Is there a gap in a qutrit chain with the moves 02 ↔ 11 and 12 ↔ 21?

Each site of an infinite chain has the states |0⟩, |1⟩, |2⟩, and H = Σhᵢ, where hᵢ acts on 2 consecutive sites as P₁ + P₂, with orthogonal projectors on
P₁: 2|02⟩ − 3|11⟩
P₂: 2|12⟩ − |21⟩
Bound Δ, the infimum of the positive spectrum over all finite defects and domain walls between zero-energy states.

All bounds are rounded outwards (lower ones down, upper ones up). The percentage width comes from the printed bounds.

The moves conserve the count N(1) + 2N(2). Up to period 3, the repeating patterns on which no term acts are 0, 2, 01 and 001.

Upper bounds. H maps a finite defect in such patterns only to other shapes and positions of it, and any positive level among these is at least Δ (z is the Bloch phase per step, tried at ±1). A search of hundreds of defects for low levels gave these examples:
- …000 2 000… and …000 11 000… form a closed class, which stays in place. On it 13H = [[4,−6], [−6,9]]. Here there is 1 zero mode, and the next level is 1.
- …222 1 222… only hops, in steps of 1. On it 5H = 5 − 2z − 2z⁻¹. At z = 1 this is 1/5.
- …000 122 000… belongs to a closed class of 21 shapes, which stays in place. Here there is 1 zero mode, and the next level is at most 0.08739.
- …0101 22 000… reaches 127 shapes. Keeping 3, 10, 40, 127 of them, always adding the narrowest neighbour (widths up to 3, 4, 6, 7), and minimizing ⟨H²⟩/⟨H⟩, which ignores zero modes, gives Δ ≤ 0.692, 0.245, 0.0797, 0.0708.

On 3 sites, h₁+h₂ splits the strings on which it acts into connected classes:
002 011 (and 2 more with this spectrum): [[4,−6], [−6,9]]/13, eigenvalues 0, 1
012 021 102 111: [[52,−26,0,0], [−26,33,0,−30], [0,0,20,−30], [0,−30,−30,90]]/65, characteristic polynomial x(x − 1)(845x² − 1690x + 388), eigenvalues 0, (65 − √2285)/65, 1, (65 + √2285)/65
022 112 121 202 211: [[20,−30,0,0,0], [−30,97,−26,0,0], [0,−26,65,0,−26], [0,0,0,20,−30], [0,0,−26,−30,58]]/65, characteristic polynomial x(4225x⁴ − 16900x³ + 21749x² − 9698x + 948), eigenvalues 0, 0.134, 0.680, 1.32, 1.87
122 212 221: [[4,−2,0], [−2,5,−2], [0,−2,1]]/5, eigenvalues 0, 3/5, 7/5

Lower bounds. Let εₘ be the least nonzero level of m consecutive terms with open ends. Terms more than 1 apart commute, so their products are ≥ 0, and ‖h‖ ≤ 1. Squaring the block and adding its translates, as Knabe did, then gives Δ ≥ (mεₘ − 1)/(m − 1), which no length below makes positive. More flexibly, a semidefinite program makes Σᵢⱼhᵢhⱼ/(m − |i − j|) − γΣhᵢ/m + Y⊗1 − 1⊗Y ≥ 0 on the block, where Y acts on the excited states of m − 1 terms, within each class of strings that they connect. Over all translates Y cancels and only distant products are missing, so H² ≥ γH and Δ ≥ γ.
m | largest matrix | εₘ ≥ | in the class of | unknowns in Y | γ | seconds
2 | 5 | 0.1339 | 022 | 2 | fails (≈ −0.59) | 0.01
3 | 12 | 0.0901 | 0122 | 22 | fails (≈ −0.041) | 0.02
4 | 30 | 0.0819 | 00222 | 177 | 0.0447 | 0.2
5 | 76 | 0.0719 | 001222 | 1316 | 0.0508 | 1
6 | 196 | 0.0678 | 0002222 | – | not run | 0.1

What mattered at m = 5. Each version of that inequality is limited by a worst block state (uncertified), whose products at distance 0, 1, … add up to about the best γ, in units of its energy. With Y = 0 it has 14, 29, 25, 24, 8% of its energy on successive terms, whereas Y forces equal shares.
version | % of its energy in the leading parts of h | products by distance | γ
Y = 0 | P₂: 70, P₁: 30 | 1.000, −1.232, 0.107, 0.002, 0.0001 | none
no products beyond distance 1 | P₂: 57, P₁: 43 | 1.000, −1.186 | none
full | P₂: 69, P₁: 31 | 1.0000, −1.0684, 0.1161, 0.0027, 0.0005 | 0.0508

So 0.0508 ≤ Δ ≤ 0.0708, a width of 28% of the upper bound.